Testing whether energies add for a quadratic-plus-sextic potential in three dimensions

(a) A particle in three dimensions has H = −∇² + V with V = 2r⁶ − 2r² (ħ²/2m = 1). E₀ is its lowest energy. The ground state has no node, so work among radial states. Here ∇²ψ = ψ″ + 2ψ′/r, with weight r². Let e₁ and e₂ be the corresponding energies with V replaced by V₁ = r⁶ − 2r² and by V₂ = r⁶. Prove or refute the claim E₀ ≥ e₁ + e₂.
(b) A particle in three dimensions has H = −∇² + V with V = 2r⁶ − 2r² (ħ²/2m = 1). E₀ is its lowest energy with angular momentum ℓ = 2. Writing ψ = r²Yf(r), with Y a spherical harmonic, makes f a radial function in 7 dimensions, with ∇²f = f″ + 6f′/r and weight r⁶. Let e₁ and e₂ be the corresponding energies with V replaced by V₁ = r⁶ − 2r² and by V₂ = r⁶. Prove or refute the claim E₀ ≥ e₁ + e₂.
(c) A particle in three dimensions has H = −∇² + V with V = 2r⁶ − 2r² (ħ²/2m = 1). E₀ is its lowest energy with angular momentum ℓ = 3. Writing ψ = r³Yf(r), with Y a spherical harmonic, makes f a radial function in 9 dimensions, with ∇²f = f″ + 8f′/r and weight r⁸. Let e₁ and e₂ be the corresponding energies with V replaced by V₁ = r⁶ − 2r² and by V₂ = r⁶. Prove or refute the claim E₀ ≥ e₁ + e₂.

Bounds are rounded outwards (lower ones down, upper ones up). Percentages and bounds on e₁ + e₂ come from the rounded numbers as printed.

(a) Adding the two Hamiltonians counts the kinetic energy twice, so the claim is not automatic. For real W(r), integrating ‖ψ′ + Wψ‖² by parts gives H = A†A + U, with A = d/dr + W and U = V + div W − W², where div W = W′ + 2W/r (it is enough to treat ψ that vanish near r = 0). As A†A ≥ 0, H ≥ inf U, and a number lies under U if the difference can be written with no negative term.

For V₁. With W = br³ + ar, U = (1 − b²)r⁶ − 2abr⁴ + (−a² + 5b − 2)r² + 3a, and inf U is largest near a = 0.878 and b = 0.726. For W = 3r³/4 + 7r/8,
  div W = 15r²/4 + 21/8 and W² = 9r⁶/16 + 21r⁴/16 + 49r²/64
  U = 7r⁶/16 − 21r⁴/16 + 63r²/64 + 21/8
  U − 21/8 = 7r⁶/16 − 21r⁴/16 + 63r²/64 = (7/16)r²(r² − 3/2)² ≥ 0
so e₁ ≥ 21/8 > 2.62.

For V₂. With W = ar, U = r⁶ − a²r² + 3a, and inf U is largest near a = 1.61. For W = 3r/2,
  div W = 9/2 and W² = 9r²/4
  U = r⁶ − 9r²/4 + 9/2
  U − 16/5 = r⁶ − 9r²/4 + 13/10 = (r² − 7/8)²(r² + 41/32) + (15/32)(r² − 33/40)² ≥ 0
so e₂ ≥ 16/5 = 3.2.

For V. The state ψ = e^(−ar²/2) has ⟨rⁿ⁺²⟩/⟨rⁿ⟩ = (n + 3)/(2a), and kinetic energy 3a/2. So ⟨H⟩ = 3a/2 + 105/(4a³) − 3/a, which has a minimum near a = 2.51, and a = 3 gives E₀ ≤ 9/2 + 35/36 − 1 = 161/36 < 4.48.

So E₀ ≤ 4.48 < 5.82 ≤ e₁ + e₂, and the claim is false. Numerically (uncertified) e₁ ≈ 2.796, e₂ ≈ 4.339 and E₀ ≈ 3.890, so the sum is off by 70% of the zero-point energy (4.66).

(b) For real W(r), integrating ‖f′ + Wf‖² by parts gives H = A†A + U, with A = d/dr + W and U = V + div W − W², where div W = W′ + 6W/r (it is enough to treat f that vanish near r = 0).

For V₁. With W = ar, U = r⁶ − (a² + 2)r² + 7a, and inf U is largest near a = 2.27. For W = 2r,
  div W = 14 and W² = 4r²
  U = r⁶ − 6r² + 14
  U − 33/4 = r⁶ − 6r² + 23/4 = r²(r² − 3/2)² + 3(r² − 11/8)² + 5/64 ≥ 0
so e₁ ≥ 33/4 = 8.25.

For V₂. With W = ar, U = r⁶ − a²r² + 7a, and inf U is largest near a = 2.46. For W = 2r,
  div W = 14 and W² = 4r²
  U = r⁶ − 4r² + 14
  U − 87/8 = r⁶ − 4r² + 25/8 = r²(r² − 1)² + 2(r² − 5/4)² ≥ 0
so e₂ ≥ 87/8 > 10.87.

For V. The state f = e^(−ar²/2) has ⟨rⁿ⁺²⟩/⟨rⁿ⟩ = (n + 7)/(2a), and kinetic energy 7a/2. So ⟨H⟩ = 7a/2 + 693/(4a³) − 7/a, which has a minimum near a = 3.35, and a = 3 gives E₀ ≤ 21/2 + 77/12 − 7/3 = 175/12 < 14.59.

So E₀ ≤ 14.59 < 19.12 ≤ e₁ + e₂, and the claim is false. Numerically (uncertified) e₁ ≈ 10.758, e₂ ≈ 13.354 and E₀ ≈ 13.721, so the sum is off by 72% of the height above the bottom of the well (14.5).

(c) For real W(r), integrating ‖f′ + Wf‖² by parts gives H = A†A + U, with A = d/dr + W and U = V + div W − W², where div W = W′ + 8W/r (it is enough to treat f that vanish near r = 0).

For V₁. With W = ar, U = r⁶ − (a² + 2)r² + 9a, and inf U is largest near a = 2.62. For W = 3r,
  div W = 27 and W² = 9r²
  U = r⁶ − 11r² + 27
  U − 103/8 = r⁶ − 11r² + 113/8 = (r² − 2)²(r² + 2) + 2(r² − 7/4)² ≥ 0
so e₁ ≥ 103/8 > 12.87.

For V₂. With W = ar, U = r⁶ − a²r² + 9a, and inf U is largest near a = 2.79. For W = 3r,
  div W = 27 and W² = 9r²
  U = r⁶ − 9r² + 27
  U − 49/3 = r⁶ − 9r² + 32/3 = r²(r² − 2)² + 4(r² − 13/8)² + 5/48 ≥ 0
so e₂ ≥ 49/3 > 16.33.

For V. The state f = e^(−ar²/2) has ⟨rⁿ⁺²⟩/⟨rⁿ⟩ = (n + 9)/(2a), and kinetic energy 9a/2. So ⟨H⟩ = 9a/2 + 1287/(4a³) − 9/a, which has a minimum near a = 3.70, and a = 4 gives E₀ ≤ 18 + 1287/256 − 9/4 = 5319/256 < 20.78.

So E₀ ≤ 20.78 < 29.20 ≤ e₁ + e₂, and the claim is false. Numerically (uncertified) e₁ ≈ 15.904, e₂ ≈ 18.903 and E₀ ≈ 19.979, so the sum is off by 72% of the height above the bottom of the well (20.7).